Blume–Emery–Griffiths model on the simple cubic lattice, with J₁, J₂, J₃, K₁, h and D

The infinite simple cubic lattice consists of the integer points (x, y, z), with metric R² = x² + y² + z². Each site has a spin S = 0 or ±1, and H = Σ J SᵢSⱼ + Σ K Sᵢ²Sⱼ² + Σ D Sᵢ² − Σ h Sᵢ, counting each pair once, with couplings labelled by symmetry class.

class | R² | example | pairs per site
1 | 1 | (0,0,0) to (1,0,0) | 3
2 | 2 | (0,0,0) to (1,1,0) | 6
3 | 3 | (0,0,0) to (1,1,1) | 4

Bound the ground-state energy per site, E₀, for (J₁, J₂, J₃, K₁, h, D) = (3, 3, 2, 2, 60, 9), (5, 3, 1, −3, 19, −1) and (6, 1, 1, 4, 74, −3).

With spatial averages M = ⟨S⟩, Q = ⟨S²⟩, C = ⟨SᵢSⱼ⟩ and X = ⟨Sᵢ²Sⱼ²⟩, the energy per site is E = 3J₁C₁ + 6J₂C₂ + 4J₃C₃ + 3K₁X₁ − hM + DQ. An inequality that holds in every state of a small cluster can be averaged over all the cluster's symmetry images. That makes it a linear constraint on these moments in any configuration, periodic or not. Below, a, b, c, … are the values on a cluster's sites, in order, and brackets give the classes of their pairs. Each step adds a constraint that the last optimum violates, and minimizes E again. The steps were picked from a wider search, with the final certificate known.

For (3, 3, 2, 2, 60, 9), E = −60M + 9Q + 9C₁ + 18C₂ + 8C₃ + 6X₁. Term by term, E ≥ −95 at the moments (M, Q, C₁, C₂, C₃, X₁) = (1, 0, −1, −1, −1, 0).
On the site a (0,0,0), the integer N = a has ⟨N⟩ = M and ⟨N²⟩ = Q, so N(N−1) ≥ 0 gives L₁ = −M + Q ≥ 0. It was −1 at the last optimum; now linear programming gives E ≥ −86 at (1, 1, −1, −1, −1, 0).
On (0,0,0), (1,1,1) [in class 3], −a − b + ab ≥ −1 in all 3² states, so L₂ = 1 − 2M + C₃ ≥ 0. It was −2; now E ≥ −70 at (1, 1, −1, −1, 1, 0).
On the regular tetrahedron a (0,0,0), b (1,1,0), c (1,0,1), d (0,1,1) [all pairs in class 2], N = a+b+c+d has ⟨N⟩ = 4M and ⟨N²⟩ = 4Q + 12C₂, so (N−2)(N−3) ≥ 0 gives L₃ = 3 − 10M + 2Q + 6C₂ ≥ 0. It was −11; now E ≥ −37 at (1, 1, −1, 5/6, 1, 0).
On the octahedron a (0,0,0), b (0,1,0), c (1,1,0), d (0,0,1), e (1,0,1), f (1,1,1) [ab, ad, bc, cf, de, ef in class 1; ac, ae, bd, bf, ce, df in 2; af, be, cd in 3], N = a+b+c+d+e+f has ⟨N⟩ = 6M and ⟨N²⟩ = 6Q + 12C₁ + 12C₂ + 6C₃, so (N−3)(N−4) ≥ 0 gives L₄ = 2 − 7M + Q + 2C₁ + 2C₂ + C₃ ≥ 0. It was −10/3; now E ≥ −22 at (1, 1, 2/3, 5/6, 1, 0).
On (0,0,0), (1,0,0) [in class 1], −ab + a²b² ≥ 0 in all 3² states, so L₅ = −C₁ + X₁ ≥ 0. It was −2/3; now E ≥ −18 at (1, 1, 2/3, 5/6, 1, 2/3).
On a (0,0,0), b (1,0,0), c (0,1,0), d (1,1,0), e (0,0,1), f (1,0,1), g (0,1,1) [ab, ac, ae, bd, bf, cd, cg, ef, eg in 1; ad, af, ag, bc, be, ce, df, dg, fg in 2; bg, cf, de in 3], N = a+b+c+d+e+f+g has ⟨N⟩ = 7M and ⟨N²⟩ = 7Q + 18C₁ + 18C₂ + 6C₃, so (N−4)(N−5) ≥ 0 gives L₆ = 20 − 63M + 7Q + 18C₁ + 18C₂ + 6C₃ ≥ 0. It was −3; now E ≥ −141/8 at (5/8, 5/8, 5/12, 1/3, 1/4, 5/12).
The certificate is E + 141/8 = (3/4)L₁ + (7/8)L₂ + (1/2)L₃ + (51/8)L₄ + 6L₅ + (1/8)L₆, in which no term is negative. From above, a search of periodic cells suggests S = 0 at (0,0,0), (1,0,0), (0,1,0); otherwise S = +1, with periods (2,0,0), (0,2,0), (0,0,2) (8-site cell). Per cell SᵢSⱼ sums to 10 over 24, 16 over 48 and 8 over 32 pairs, which matches the optimum, so E₀ = −141/8.
Relative to the ordering energy (a uniformly random configuration’s energy minus this one’s), 26/3 + 141/8 = 631/24, the gap went 294%, 260%, 199%, 74%, 17%, 1.4%, 0, and dropping one constraint reopens it to 2.4% (L₁), 2.6% (L₂), 9.8% (L₃), 8.1% (L₄), 11% (L₅) or 1.4% (L₆). As M = 5/8 − (1/4)L₁ − (3/8)L₂ + (9/8)L₄ − (1/8)L₆, any configuration within ε of E₀ has 5/8 − ε ≤ M ≤ 5/8 + (3/17)ε.

For (5, 3, 1, −3, 19, −1), E = −19M − Q + 15C₁ + 18C₂ + 4C₃ − 9X₁. With L₁ to L₆, E ≥ −291/7 at (−2/7, 1, −1, −1, −1, 1).
On the square a (0,0,0), b (1,0,0), c (0,1,0), d (1,1,0), add these lines, whose means follow the arrows:
  −2(a + b + c + d) → −8M
  2(a² + b² + c² + d²) → 8Q
  2(ab + ac + bd + cd) → 8C₁
  2(ad + bc) → 4C₂
  −(a²b² + a²c² + b²d² + c²d²) → −4X₁
Over 3⁴ states the least sum is 0, so L₇ = −2M + 2Q + 2C₁ + C₂ − X₁ ≥ 0. It was −10/7; now E ≥ −158/5 at (−1/10, 1, −1/10, −1, −1, 1).
On the regular tetrahedron a (0,0,0), b (1,1,0), c (1,0,1), d (0,1,1), add:
  −(a + b + c + d) → −4M
  ab + ac + ad + bc + bd + cd → 6C₂
Over 3⁴ states the least sum is −2, so L₈ = 1 − 2M + 3C₂ ≥ 0. It was −9/5; now E ≥ −28 at (−1, 1, −1, −1, −1, 1).
On the cube a (0,0,0), b (1,0,0), c (0,1,0), d (1,1,0), e (0,0,1), f (1,0,1), g (0,1,1), k (1,1,1) [ab, ac, ae, bd, bf, cd, cg, dk, ef, eg, fk, gk in 1; ad, af, ag, bc, be, bk, ce, ck, df, dg, ek, fg in 2; ak, bg, cf, de in 3], N = a+b+c+d+e+f+g+k has ⟨N⟩ = 8M and ⟨N²⟩ = 8Q + 24C₁ + 24C₂ + 8C₃, so (N−1)(N−2) ≥ 0 gives L₉ = 1 − 12M + 4Q + 12C₁ + 12C₂ + 4C₃ ≥ 0. It was −11; now E ≥ −553/30 at (13/30, 1, −2/45, −2/45, 19/60, 1).
On the sites of L₉, N = a+b+c+d+e+f+g+k has ⟨N⟩ = 8M and ⟨N²⟩ = 8Q + 24C₁ + 24C₂ + 8C₃, so (N−2)(N−3) ≥ 0 gives L₁₀ = 3 − 20M + 4Q + 12C₁ + 12C₂ + 4C₃ ≥ 0. It was −22/15; now E ≥ −73/4 at (1/4, 1, −1/6, −1/6, 1/2, 1).
The certificate is E + 73/4 = (3/2)L₇ + (3/2)L₈ + (7/8)L₉ + (1/8)L₁₀ + 8(1 − Q) + (15/2)(1 − X₁). Take S = −1 at (0,0,0), (1,1,0), (0,0,1); otherwise S = +1, with periods (2,0,0), (0,2,0), (0,0,2) (8-site cell). Per cell SᵢSⱼ sums to −4 over 24, −8 over 48 and 16 over 32 pairs, which matches the optimum, so E₀ = −73/4.
Relative to the ordering energy, −14/3 + 73/4 = 163/12, the gap went 172%, 98%, 72%, 1.3%, 0, and dropping one constraint reopens it to 3.7% (L₇), 12% (L₈), 64% (L₉) or 1.3% (L₁₀). For general couplings the multipliers are (3J₁ − 12J₃)/2 on L₇, (4J₂ − J₁ − 4J₃)/2 on L₈, (2J₁ + 4J₂ + 4J₃ − h)/8 on L₉, (4J₃ + h − 2J₁ − 4J₂)/8 on L₁₀, 3J₁ − 8J₃ − D on (1 − Q) and (12J₃ − 3J₁ − 6K₁)/2 on (1 − X₁). Varying h alone, the proof holds for 18 ≤ h ≤ 26.

For (6, 1, 1, 4, 74, −3), E = −74M − 3Q + 18C₁ + 6C₂ + 4C₃ + 12X₁. With L₁ to L₁₀, E ≥ −1111/21 at (17/21, 1, 0, 1, 1, 0).
On the sites of L₅, (a+b−1)(a+b−2) ≥ 0 gives L₁₁ = 1 − 3M + Q + C₁ ≥ 0. It was −3/7; now E ≥ −140/3 at (2/3, 1, 0, 13/18, 1/3, 0).
On the sites of L₅, −a² − b² + a²b² ≥ −1 in all 3² states, so L₁₂ = 1 − 2Q + X₁ ≥ 0. It was −1; now E ≥ −38 at (1, 1, 1, 5/6, 1, 1).
On (0,0,0), (1,1,0) [in class 2], (a+b−1)(a+b−2) ≥ 0 gives L₁₃ = 1 − 3M + Q + C₂ ≥ 0. It was −1/6; now E ≥ −527/14 at (11/14, 11/14, 4/7, 4/7, 4/7, 4/7).
On the sites of L₉, N = a+b+c+d+e+f+g+k has ⟨N⟩ = 8M and ⟨N²⟩ = 8Q + 24C₁ + 24C₂ + 8C₃, so (N−6)(N−7) ≥ 0 gives L₁₄ = 21 − 52M + 4Q + 12C₁ + 12C₂ + 4C₃ ≥ 0. It was −5/7; now E ≥ −299/8 at (7/8, 7/8, 3/4, 3/4, 3/4, 3/4).
The certificate is E + 299/8 = (5/2)L₂ + (3/2)L₅ + 15L₁₁ + (21/2)L₁₂ + (3/2)L₁₃ + (3/8)L₁₄. Take S = 0 at (0,0,0); otherwise S = +1, with periods (2,0,0), (0,2,0), (0,0,2) (8-site cell). Per cell SᵢSⱼ sums to 18 over 24, 36 over 48 and 24 over 32 pairs, which matches the optimum, so E₀ = −299/8.
Relative to the ordering energy, 10/3 + 299/8 = 977/24, the gap went 38%, 23%, 1.5%, 0.66%, 0, and dropping one constraint reopens it to 4.8% (L₂), 16% (L₁₁), 23% (L₁₂), 0.31% (L₁₃) or 0.66% (L₁₄). Dropping just L₅ costs nothing. The simpler choice of S = 0 where 2x + 2y + z ≡ 0 mod 4; otherwise S = +1 (4-site cell) has moments (3/4, 3/4, 1/2, 7/12, 1/2, 1/2), so the certificate's nonzero term is L₁₃ = 1/12, and it lies (3/2)·(1/12) = 1/8 above the lower bound.

The searches whose results were kept took 0.6 s.